Error bounds on the π population of C11 in thioxanthone

Thioxanthone, C₁₃H₈OS, has the SMILES O=c1c2ccccc2sc2ccccc12, whose order numbers its heavy atoms. It is held planar, with these (y, z) in Å and their images under y → −y: O1 (0, 2.50), C2 (0, 1.27), C3 (−1.28, 0.52), C4 (−2.47, 1.27), C5 (−3.71, 0.66), C6 (−3.79, −0.74), C7 (−2.63, −1.50), C8 (−1.36, −0.89), S9 (0, −1.94). Hydrogens lie on the outer bisectors, with C–H = 1.09 Å. Ĥ is the Coulomb Hamiltonian of 6 of its 16 valence π electrons (104 electrons in all are frozen) in 10 orbitals: π₆² π₇² π₈² of Hartree–Fock (RHF) in 6-31G, and the 7 virtual π combinations closest to the STO-3G space. Its rounded integrals define a finite-basis problem, not the continuum one. Energies are in mEh, with totals counted from E(RHF) = −969.079 Eh. The Fock levels are π₆ −356 (16% on O1), π₇ −353 (17% each on C15 and C3), π₈ −298 (33% on S9), π₉ 124 (23% on C2), π₁₀ 187 (16% each on C10 and C8), π₁₁ 215, π₁₂ 223 (13% each on C14 and C4), π₁₃ 312 (28% on C2), π₁₄ 428 and π₁₅ 472 (13% each on C15 and C3). Percentages are uncertified weights of orbitals on atoms and, below, of vectors in excitations i → a of the RHF determinant (only the largest are listed).

ψ is the lowest of 2510 ¹A₁ states (in C₂v), and A is the π population of C11, the number of electrons in its atomic orbital, averaged over its C₂v images. Operators are projected on these states. Atomic orbitals are the valence STO-3G functions, projected on all valence π orbitals, inactive ones included, and Löwdin-orthogonalized. Enclose ⟨A⟩ in ψ from the means E, a and standard deviations σ, Δ of Ĥ, A in trial states φ: the normalized Møller–Plesset wavefunctions through a given order. A sharp floor under the second level may be used. Bounds are rounded outwards. Widths are taken from the printed bounds; other table entries, intermediate steps and diagnostics use unrounded values.

As an exception, ratios quoted in the text come from the printed numbers. Bounds on sin θ and the margin after ± are rounded up, and the worst-case cos θ down.

The one-electron matrix of A has the rounded eigenvalues 0 (×8), 0.333, 0.413, and the frozen electrons add 0.507. Filling the unrounded ones from either end with 3 pairs gives A₋ = 0.5 ≤ A ≤ A₊ = 2. Shell by shell, RHF gives 0.5073 (frozen electrons) + 2×0.1052 (π₆) + 2×0.0858 (π₇) + 2×0.0767 (π₈) ≈ 1.043. The determinant's Δ² = 2×0.117² (π₇ → π₁₁) + 2×0.109² (π₆ → π₁₂) + 2×0.0932² (π₈ → π₁₂) + 2×0.0809² (π₇ → π₁₄) + 2×0.0774² (π₆ → π₁₃) + 2×0.0708² (π₆ → π₁₅) + … ≈ 0.356², and its σ² = 179² is 5.3% π₆ π₇ → π₁₁ π₁₂, 4.7% π₆ π₇ → π₉ π₁₁ and 4.7% π₆ π₇ → π₁₄ π₁₅. The second ¹A₁ level (79% π₈ → π₉), rounded down, is β = 216. A verified Cholesky factorization of Ĥ − β plus a rank-one term proves that only ψ lies below it (this step needs the whole matrix, and is not timed below).

Write ψ = φ cos θ + χ sin θ, with χ ⊥ φ. Any admixture of levels above β adds to the spread of φ's energy, so (Temple, Eckart) tan θ ≤ σ/(β − E), which for order 1 is 57.37/(216 + 33.6): at worst, sin θ = 0.224 and cos θ = 0.9745. If B ⪰ 0 has mean b in φ, Cauchy–Schwarz gives ⟨B⟩ ≥ ⟨ψ|B|φ⟩²/b ≥ (b cos θ − Δ sin θ)²/b for a positive bracket (Weinhold). Here a = 1.042 and Δ = 0.3381. For B = A − 0.5 the bracket is 0.542×0.9745 − 0.3381×0.224 = 0.452, so ⟨A⟩ ≥ 0.5 + 0.452²/0.542 ≈ 0.87. For B = 2 − A the bracket is 0.958×0.9745 − 0.3381×0.224 = 0.858, so ⟨A⟩ ≤ 2 − 0.858²/0.958 ≈ 1.24. Without Δ, the bound a ± (A₊ − A₋) sin θ = 1.042 ± 0.336 is 1.8 times as wide.

The same steps for each trial state, with the milliseconds taken to find it, give:
φ | dimension | ms | E | σ | a | Δ | sin θ ≤ | lower | upper
RHF | 1 | <0.1 | 0.0 | 179 | 1.043 | 0.356 | 0.639 | 0.56 | 1.73
order 1 | 133 | 4 | −33.6 | 57.4 | 1.042 | 0.338 | 0.224 | 0.87 | 1.24
order 2 | 1518 | 7 | −37.1 | 23.4 | 1.041 | 0.333 | 0.0920 | 0.97 | 1.11
order 3 | 2510 | 10 | −37.7 | 10.5 | 1.040 | 0.331 | 0.0415 | 1.012 | 1.070
order 4 | 2510 | 13 | −37.8 | 4.88 | 1.040 | 0.331 | 0.0193 | 1.027 | 1.054
order 6 | 2510 | 18 | −37.8 | 1.09 | 1.0400 | 0.330 | 0.00430 | 1.0371 | 1.0429
order 8 | 2510 | 23 | −37.8 | 0.244 | 1.0399 | 0.330 | 0.000964 | 1.0392 | 1.0406

The RHF value, 1.04268, is first excluded by order 8, and that proves that correlation in this space lowers ⟨A⟩ by 0.0020 to 0.0035. The width at order 8 is 51% of 0.00277, the distance from RHF's 1.04268 to the uncertified true 1.03991.

Diagonalization (uncertified) gives E₀ = −37.84 and ⟨A⟩ = 1.03991, and locates the slack. For some of the trial states, the table compares the bound on sin θ that an exact E₀ would allow with the true value, and then shows what the error χ is made of and how much it changes ⟨A⟩:
φ | E − E₀ | Eckart's √((E − E₀)/(β − E₀)) | true sin θ | χ | unsigned cosine of χ and (A − a)φ | linear term, sin 2θ ⟨χ, Aφ⟩ | ⟨A⟩ − a
order 1 | 4.2 | 0.13 | 0.080 | 79% doubles | 0.041 | −0.0022 | −0.0021
order 2 | 0.74 | 0.055 | 0.034 | 70% doubles | 0.041 | −0.00095 | −0.00093
order 3 | 0.15 | 0.025 | 0.016 | 64% doubles | 0.046 | −0.00047 | −0.00047
order 4 | 0.031 | 0.012 | 0.0071 | 58% doubles | 0.052 | −0.00024 | −0.00024
order 6 | 0.0015 | 0.0025 | 0.0015 | 49% doubles | 0.070 | −7.0×10⁻⁵ | −7.0×10⁻⁵

At order 2, the bound on sin θ is 2.7 times the truth: it allows for an error only 254 above E₀, while the root-mean-square excitation is 678. For order 2, (A − a)φ is 96% singles and χ mainly doubles, and taking the two as parallel overstates the linear term 24-fold.

With order 8's sin θ ≤ 0.000964, the same quantity at some other places (* averaged over equivalent places) is bounded too:
place | range | RHF | a | Δ | lower | upper
O1 | [1.005, 2] | 1.4021 | 1.3991 | 0.326 | 1.3985 | 1.3998
C2 | [0.76, 2] | 0.7679 | 0.77246 | 0.0879 | 0.77229 | 0.77264
C3* | [0.4, 2] | 1.0748 | 1.0668 | 0.360 | 1.0660 | 1.0675
C4* | [0.54, 2] | 0.9246 | 0.9295 | 0.302 | 0.9288 | 0.9301
C5* | [0.77, 2] | 1.0209 | 1.01940 | 0.234 | 1.01895 | 1.01986
C6* | [0.43, 2] | 0.9438 | 0.9525 | 0.338 | 0.9518 | 0.9532
C8* | [0.86, 2] | 0.9961 | 0.99911 | 0.179 | 0.99876 | 0.99946

This proves the order C2 < C4 < C6 < C8 < C5 < C11 < C3 < O1.